Quantum Max Cut on a graph with 7 vertices and 11 edges

On 7 qubits, hᵢⱼ = (1 − SWAPᵢⱼ)/2 projects on a singlet. Bound the top eigenvalue λ of Σ hᵢⱼ over the 11 edges 1–2, 1–6, 2–3, 2–4, 2–5, 3–4, 4–5, 4–6, 4–7, 5–6, 6–7.

Bounds are rounded outwards (lower ones down, upper ones up). Percentages come from the printed bounds, and the share of λ that the matching achieves is rounded down.

Any state's score bounds λ from below. A maximum cut, {1,3,5,7} | {2,4,6}, misses 2–4, 4–6, and scores 9/2 as a product state. Singlets on the matching 2–5, 3–4, 6–7 leave 1/4 on the other edges, and score 3 + 8/4 = 5.

From above, a star of d edges has Σh ≤ (d+1)/2, so the positive parts of 2⟨h⟩ − 1 form a fractional matching. Its dual, yᵢ + yⱼ ≥ 1 with y = 1 on {2,4,6} (0 elsewhere), gives λ ≤ (11 + 3)/2 = 7.

Squares of Hermitian operators are nonnegative, and expand by h² = h and {hᵢⱼ, hᵢₖ} = (hᵢⱼ + hᵢₖ − hⱼₖ)/2. Images are under (2 6)(3 7).
  (3 − 2(h₁₂ + h₁₆))² = 9 − 6(h₁₂ + h₁₆) − 2h₂₆, weight 24
  (9 − 4(h₁₂ + h₂₃) − 2h₂₄ − 5h₂₅)² = 81 − 34(h₁₂ + h₂₃) − 19h₂₄ − 40h₂₅ − 8h₁₃ − 4(h₁₄ + h₃₄) − 10(h₁₅ + h₃₅) − 5h₄₅, weight 14, 2 images
  (9 − 2(h₂₄ + h₄₆) − 4(h₃₄ + h₄₅ + h₄₇))² = 81 − 18(h₂₄ + h₄₆) − 32(h₃₄ + h₄₅ + h₄₇) − 4(h₂₃ + h₂₅ + h₂₇ + h₃₆ + h₅₆ + h₆₇) − 2h₂₆ − 8(h₃₅ + h₃₇ + h₅₇), weight 15
  (3 − 2(h₂₃ + h₂₄ + h₃₄))² = 9 − 6(h₂₃ + h₂₄ + h₃₄), weight 14, 2 images
The weighted sum is ≥ 0, with constant 24×9 + 2×14×81 + 15×81 + 2×14×9 = 3951. Dropping non-edges, each coefficient of −h should reach 620:
  1–2, 1–6: 24×6 + 14×34 = 620
  2–3, 6–7: 14×34 + 15×4 + 14×6 = 620
  2–4, 4–6: 14×19 + 15×18 + 14×6 = 620
  2–5, 5–6: 14×40 + 15×4 = 620
  3–4, 4–7: 14×4 + 15×32 + 14×6 = 620
  4–5: 2×14×5 + 15×32 = 620
So λ ≤ 3951/620 < 6.3726.

Diagonalization certifies 6.00900 ≤ λ ≤ 6.00901. Measured from the lower end, the stars are 16% off and these squares 6.1%. At level k of a hierarchy, a semidefinite program finds the best sum of squares of degree-k polynomials in Paulis or swaps:
  Pauli level 1 (13 moments): λ ≤ 8.0872, 35% off
  swap level 1 (70 moments): λ ≤ 6.0532, 0.74% off
  Pauli level 2 (70 moments): λ ≤ 6.0166, 0.13% off
  swap level 2 (127 moments, 0.5 s): λ ≤ 6.00901, <0.001% off

Uncertified ⟨h⟩ at swap level 1 (in brackets, the top eigenstate), for one edge of each symmetry class: 0.70 (0.70) on 1–2, 0.59 (0.58) on 2–3, 0.14 (0.11) on 2–4, 0.64 (0.65) on 2–5, 0.70 (0.70) on 3–4, 0.53 (0.55) on 4–5.

Total spin 7/2 scores 0. For each lower total spin S, the top eigenvalue, and its bound from swap level 1 with ⟨hS²⟩ = S(S+1)⟨h⟩ imposed:
  S = 5/2, irrep [6,1], dimension 7 − 1 = 6: x/2 ≈ 3.118, where x² − 8x + 11 = 0; bound 3.119
  S = 3/2, irrep [5,2], dimension 21 − 7 = 14: 5.097; bound 5.121
  S = 1/2, irrep [4,3], dimension 35 − 21 = 14: 6.009; bound 6.051
Only S = 1/2 has a bound reaching λ.

By the printed squares alone, the matching achieves 5/6.3726 ≥ 78.4% of λ.